When does a Dirac level dive? Critical couplings of the well 1/r^(2/3)

In the continuum in three dimensions (ħ = c = 1, unit mass), the radial Dirac equations are G′ + κG/r = (1 + E − V)F and F′ − κF/r = (1 − E + V)G. Here V = −ζf, with f = 1/r^(2/3). For κ = −1, 1 and −2, bound the ζ at which the lowest level reaches the lower continuum, E = −1. Errors are relative to that ζ.

Bounds are rounded outwards (lower ones down, upper ones up). Errors come from the printed numbers.

At E = −1, eliminating F leaves the form ∫[(G′ + κG/r)²/(ζf) + (2 − ζf)G²] dr, which is positive until the level dives. Completing the square with any y(r) gives ζ ≥ inf L, where L = (2 + y′ − 2κy/r)/((1 + y²)f). Setting the form to zero for a trial G, with averages in G², gives ζ ≤ (1 + √(1 + PK))/P, with P = ⟨f⟩ and K = ⟨(G′/G + κ/r)²/f⟩. From a simple start, and with coefficients from convex optimization, each step adds the term that does best and can be rounded and proved in interval arithmetic, with near ties going to the shorter formula. A few of the others, picked by rank, are compared with it, using unrounded and uncertified optima. The tables give L at a few radii, the lower bound's error, and the time to round and prove it. Errors are measured from the middle of a validated node count's interval.

Take κ = −1.
1. With y = 0.7, L = (2 + 1.4/r)/(1.49f) ≥ 1.99, tightest at r ≈ 0.35.
2. Adding ln(1 + 5r) removes 94% of the error. That gain would be 95% as large with 1/(1 + r) and 51% with r/(0.1 + r). With y = 0.33 + 0.343 ln(1 + 5r), y′ + 2y/r = 0.66/r + 0.343(2 ln(1 + 5r)/r + 5/(1 + 5r)) and L ≥ 2.204, tightest at r ≈ 0.15 and 0.80.
3. Adding e^(−20r) removes 66% of the error. That gain would be 77% as large with r/√(0.0025 + r²) and 24% with ln(1 + 20r). With y = 0.317 + 0.3475 ln(1 + 5r) − 0.109e^(−20r), y′ + 2y/r = 0.634/r + 0.3475(2 ln(1 + 5r)/r + 5/(1 + 5r)) + 0.218(10 − 1/r)e^(−20r) and L ≥ 2.2122, tightest at r ≈ 0.038, 0.20 and 0.79.
4. Adding r/(1 + r²) removes 47% of the error. That gain would be 91% as large with e^(−2r) and 6.5% with r e^(−2r). With y = 0.314 + 0.373 ln(1 + 5r) − 0.106e^(−20r) − 0.0664r/(1 + r²), y′ + 2y/r = 0.628/r + 0.373(2 ln(1 + 5r)/r + 5/(1 + 5r)) + 0.212(10 − 1/r)e^(−20r) − 0.0664(3 + r²)/(1 + r²)² and L ≥ 2.2142, tightest at r ≈ 0.24 and 1.1.
A node count gives 2.21646 < ζ < 2.21647.
step | L(0.04) | L(0.16) | L(0.41) | L(0.89) | L(2) | error | time
1 | 2.90 | 2.13 | 2.01 | 2.22 | 2.88 | 10% | 10 ms
2 | 2.337 | 2.205 | 2.210 | 2.205 | 2.256 | 0.56% | 50 ms
3 | 2.2128 | 2.2130 | 2.2155 | 2.2126 | 2.2605 | 0.19% | 0.1 s
4 | 2.2155 | 2.2165 | 2.2154 | 2.2145 | 2.2249 | 0.10% | 0.2 s
G = r e^(−2.6r) has P ≈ 1.78684 and K = ⟨2.6²/f⟩ ≈ 4.51818, so ζ ≤ 2.246 (1.3%). G = r^(3/2) e^(−5.3√r) has P ≈ 1.79735 and K = ⟨(0.5/r − 2.65/√r)²/f⟩ ≈ 4.43686, so ζ ≤ 2.2232 (0.30%).

Take κ = 1.
1. With y = −0.7, L = (2 + 1.4/r)/(1.49f) ≥ 1.99, tightest at r ≈ 0.35.
2. Adding ln(1 + 20r) removes 88% of the error. That gain would be 99% as large with r/(0.2 + r). With y = −1.9 + 0.623 ln(1 + 20r), y′ − 2y/r = 3.8/r + 1.246(10/(1 + 20r) − ln(1 + 20r)/r) and L ≥ 2.543, tightest at r ≈ 0.26.
3. Adding r/(0.02 + r) removes 96% of the error. That gain would be 90% as large with r/(0.0004 + r²). With y = −4.5 + 0.546 ln(1 + 20r) + 2.871r/(0.02 + r), y′ − 2y/r = 9/r + 1.092(10/(1 + 20r) − ln(1 + 20r)/r) − 143.55(1 + 100r)/(1 + 50r)² and L ≥ 2.6177, tightest at r ≈ 0.053, 0.20 and 0.74.
A node count gives 2.62074 < ζ < 2.62075.
step | L(0.03) | L(0.13) | L(0.34) | L(0.81) | L(2) | error | time
1 | 3.15 | 2.20 | 2.00 | 2.17 | 2.88 | 24% | 10 ms
2 | 3.151 | 2.598 | 2.549 | 2.599 | 2.562 | 3.0% | 70 ms
3 | 2.6236 | 2.6183 | 2.6185 | 2.6179 | 2.6668 | 0.12% | 0.2 s
G = r² e^(−3.7r) has P ≈ 1.46525 and K = ⟨(3/r − 3.7)²/f⟩ ≈ 5.49109, so ζ ≤ 2.74 (4.6%). G = r² e^(−6.1√r) has P ≈ 1.53894 and K = ⟨(3/r − 3.05/√r)²/f⟩ ≈ 5.36073, so ζ ≤ 2.6261 (0.20%).

Take κ = −2.
1. With y = 0.7, L = (2 + 2.8/r)/(1.49f) ≥ 3.17, tightest at r ≈ 0.70.
2. Adding ln(1 + 2r) removes 96% of the error. That gain would be 97% as large with 1/(2 + r). With y = 0.356 + 0.383 ln(1 + 2r), y′ + 4y/r = 1.424/r + 0.766(2 ln(1 + 2r)/r + 1/(1 + 2r)) and L ≥ 3.3418, tightest at r ≈ 0.46 and 1.6.
3. Adding r/√(0.04 + r²) removes 80% of the error. That gain would be 91% as large with r/(0.25 + r²). With y = 0.242 + 0.3757 ln(1 + 2r) + 0.11943r/√(0.04 + r²), y′ + 4y/r = 0.968/r + 0.7514(2 ln(1 + 2r)/r + 1/(1 + 2r)) + 2.98575(1 + 20r²)/(1 + 25r²)^(3/2) and L ≥ 3.3474, tightest at r ≈ 0.12, 0.45 and 1.3.
A node count gives 3.34881 < ζ < 3.34882.
step | L(0.1) | L(0.39) | L(0.76) | L(1.4) | L(3) | error | time
1 | 4.34 | 3.29 | 3.18 | 3.36 | 4.10 | 5.3% | 10 ms
2 | 3.588 | 3.3430 | 3.3447 | 3.3422 | 3.3632 | 0.21% | 70 ms
3 | 3.3502 | 3.3477 | 3.3482 | 3.3477 | 3.3803 | 0.042% | 0.2 s
G = r² e^(−2.7r) has P ≈ 1.18765 and K = ⟨2.7²/f⟩ ≈ 6.77508, so ζ ≤ 3.375 (0.78%). G = r^(5/2) e^(−6.2√r) has P ≈ 1.19777 and K = ⟨(0.5/r − 3.1/√r)²/f⟩ ≈ 6.74265, so ζ ≤ 3.3502 (0.041%).

The local and trial bounds alone prove that κ = −1 dives before κ = 1, and prove that κ = 1 dives before κ = −2.